Temple's inequality for the quantum dimer model on a graph of ten sites and 18 bonds

The bonds ⟨ij⟩ are 1–2, 1–3, 2–3, 2–4, 3–4, 3–5, 3–6, 4–6, 4–7, 5–6, 5–8, 6–7, 6–8, 6–9, 7–9, 7–10, 8–9, 9–10. The states are the coverings of all sites by disjoint bonds. Each way of re-pairing two dimers has amplitude −t, and adds v to the energy of the covering that allows it. Enclose the lowest eigenvalue E₀ for
  (a) t = 1; v = −4
  (b) t = 3; v = −4

Bounds on energies and overlaps are rounded outwards (lower ones down, upper ones up). Percentages come from the rounded numbers as printed.

(a) No off-diagonal element is positive, so by Perron–Frobenius some ground state is nonnegative and has every symmetry. The amplitudes are ψ₁ on [1–2 3–4 5–6 7–10 8–9], ψ₂ on [1–2 3–4 5–8 6–7 9–10], ψ₃ on [1–2 3–4 5–8 6–9 7–10], ψ₄ on [1–2 3–5 4–6 7–10 8–9], ψ₅ on [1–2 3–5 4–7 6–8 9–10], ψ₆ on [1–2 3–6 4–7 5–8 9–10], ψ₇ on [1–3 2–4 5–6 7–10 8–9], ψ₈ on [1–3 2–4 5–8 6–7 9–10], ψ₉ on [1–3 2–4 5–8 6–9 7–10]. On the amplitudes, H acts as
  (Hψ)₁ = −12ψ₁ − ψ₃ − ψ₄ − ψ₇
  (Hψ)₂ = −12ψ₂ − ψ₃ − ψ₆ − ψ₈
  (Hψ)₃ = −ψ₁ − ψ₂ − 12ψ₃ − ψ₉
  (Hψ)₄ = −ψ₁ − 4ψ₄
  (Hψ)₅ = −4ψ₅ − ψ₆
  (Hψ)₆ = −ψ₂ − ψ₅ − 8ψ₆
  (Hψ)₇ = −ψ₁ − 8ψ₇ − ψ₉
  (Hψ)₈ = −ψ₂ − 8ψ₈ − ψ₉
  (Hψ)₉ = −ψ₃ − ψ₇ − ψ₈ − 12ψ₉

Delete row and column 3. What is left maps (2, 2, 1, 1, 1, 1, 1, 2) to (−26, −26, −6, −5, −11, −12, −12, −26), so none of its levels is below the smallest entry-by-entry ratio of the second vector to the first (Barta). By interlacing, the second level of these equations is at least β = −13. Then ⟨(H − E₀)(H − β)⟩ ≥ 0 gives E₀ ≥ ⟨H⟩ − σ²/(β − ⟨H⟩), for a state of variance σ² with ⟨H⟩ < β (Temple), while E₀ ≤ ⟨H⟩.

ψ = (3, 3, 4, 0, 0, 0, 1, 1, 3) has Hψ = (−41, −41, −57, −3, 0, −3, −14, −14, −42), and
  ⟨ψ|ψ⟩ = 9 + 9 + 16 + 1 + 1 + 9 = 45
  ⟨ψ|Hψ⟩ = −123 − 123 − 228 − 14 − 14 − 126 = −628
  ⟨Hψ|Hψ⟩ = 1681 + 1681 + 3249 + 9 + 9 + 196 + 196 + 1764 = 8785
So ⟨H⟩ = −628/45 ≤ −13.9555 and σ² = 8785/45 − (628/45)² ≈ 0.4647. In terms of the three sums, Temple's bound is (β⟨ψ|Hψ⟩ − ⟨Hψ|Hψ⟩)/(β⟨ψ|ψ⟩ − ⟨ψ|Hψ⟩), so E₀ ≥ [−13·(−628) − 8785]/[−13·45 + 628] = −621/43 ≥ −14.4419.

ψ = (10, 11, 16, 1, 0, 2, 4, 4, 12) has Hψ = (−141, −154, −225, −14, −2, −27, −54, −55, −168), and
  ⟨ψ|ψ⟩ = 100 + 121 + 256 + 1 + 4 + 16 + 16 + 144 = 658
  ⟨ψ|Hψ⟩ = −1410 − 1694 − 3600 − 14 − 54 − 216 − 220 − 2016 = −9224
  ⟨Hψ|Hψ⟩ = 19881 + 23716 + 50625 + 196 + 4 + 729 + 2916 + 3025 + 28224 = 129316
So ⟨H⟩ = −9224/658 = −4612/329 ≤ −14.0182 and σ² = 129316/658 − (9224/658)² ≈ 0.0179. Then E₀ ≥ [−13·(−9224) − 129316]/[−13·658 + 9224] = −4702/335 ≥ −14.0359. This state's squared overlap with the ground state is at least (β − ⟨H⟩)/(β − E₀) (Eckart), and so by the lower bound at least 0.982.

Hence −14.0359 ≤ E₀ ≤ −14.0182, a gap of 0.88% of the trial energy's depth below the best unsymmetrized configuration (at −12). Numerically (uncertified) E₀ ≈ −14.0215, so the lower bound has 81% of the slack.

(b) Now
  (Hψ)₁ = −12ψ₁ − 3ψ₃ − 3ψ₄ − 3ψ₇
  (Hψ)₂ = −12ψ₂ − 3ψ₃ − 3ψ₆ − 3ψ₈
  (Hψ)₃ = −3ψ₁ − 3ψ₂ − 12ψ₃ − 3ψ₉
  (Hψ)₄ = −3ψ₁ − 4ψ₄
  (Hψ)₅ = −4ψ₅ − 3ψ₆
  (Hψ)₆ = −3ψ₂ − 3ψ₅ − 8ψ₆
  (Hψ)₇ = −3ψ₁ − 8ψ₇ − 3ψ₉
  (Hψ)₈ = −3ψ₂ − 8ψ₈ − 3ψ₉
  (Hψ)₉ = −3ψ₃ − 3ψ₇ − 3ψ₈ − 12ψ₉

Delete row and column 3. What is left maps (3, 5, 1, 1, 3, 3, 4, 5) to (−48, −81, −13, −13, −42, −48, −62, −81), so β = −81/5.

ψ = (3, 3, 4, 1, 0, 1, 2, 2, 3) has Hψ = (−57, −57, −75, −13, −3, −17, −34, −34, −60), and
  ⟨ψ|ψ⟩ = 9 + 9 + 16 + 1 + 1 + 4 + 4 + 9 = 53
  ⟨ψ|Hψ⟩ = −171 − 171 − 300 − 13 − 17 − 68 − 68 − 180 = −988
  ⟨Hψ|Hψ⟩ = 3249 + 3249 + 5625 + 169 + 9 + 289 + 1156 + 1156 + 3600 = 18502
So ⟨H⟩ = −988/53 ≤ −18.6415 and σ² = 18502/53 − (988/53)² ≈ 1.5885. Then E₀ ≥ [−(81/5)·(−988) − 18502]/[−(81/5)·53 + 988] ≥ −19.2922.

ψ = (10, 10, 14, 2, 1, 3, 6, 6, 12) has Hψ = (−186, −189, −264, −38, −13, −57, −114, −114, −222), and
  ⟨ψ|ψ⟩ = 100 + 100 + 196 + 4 + 1 + 9 + 36 + 36 + 144 = 626
  ⟨ψ|Hψ⟩ = −1860 − 1890 − 3696 − 76 − 13 − 171 − 684 − 684 − 2664 = −11738
  ⟨Hψ|Hψ⟩ = 34596 + 35721 + 69696 + 1444 + 169 + 3249 + 12996 + 12996 + 49284 = 220151
So ⟨H⟩ = −11738/626 = −5869/313 ≤ −18.7507 and σ² = 220151/626 − (11738/626)² ≈ 0.0865. Then E₀ ≥ [−(81/5)·(−11738) − 220151]/[−(81/5)·626 + 11738] ≥ −18.7847. This state's squared overlap with the ground state is at least 0.986.

Hence −18.7847 ≤ E₀ ≤ −18.7507, a gap of 0.50% of the trial energy's depth below the best unsymmetrized configuration (at −12). Numerically E₀ ≈ −18.7579, so the lower bound has 79% of the slack.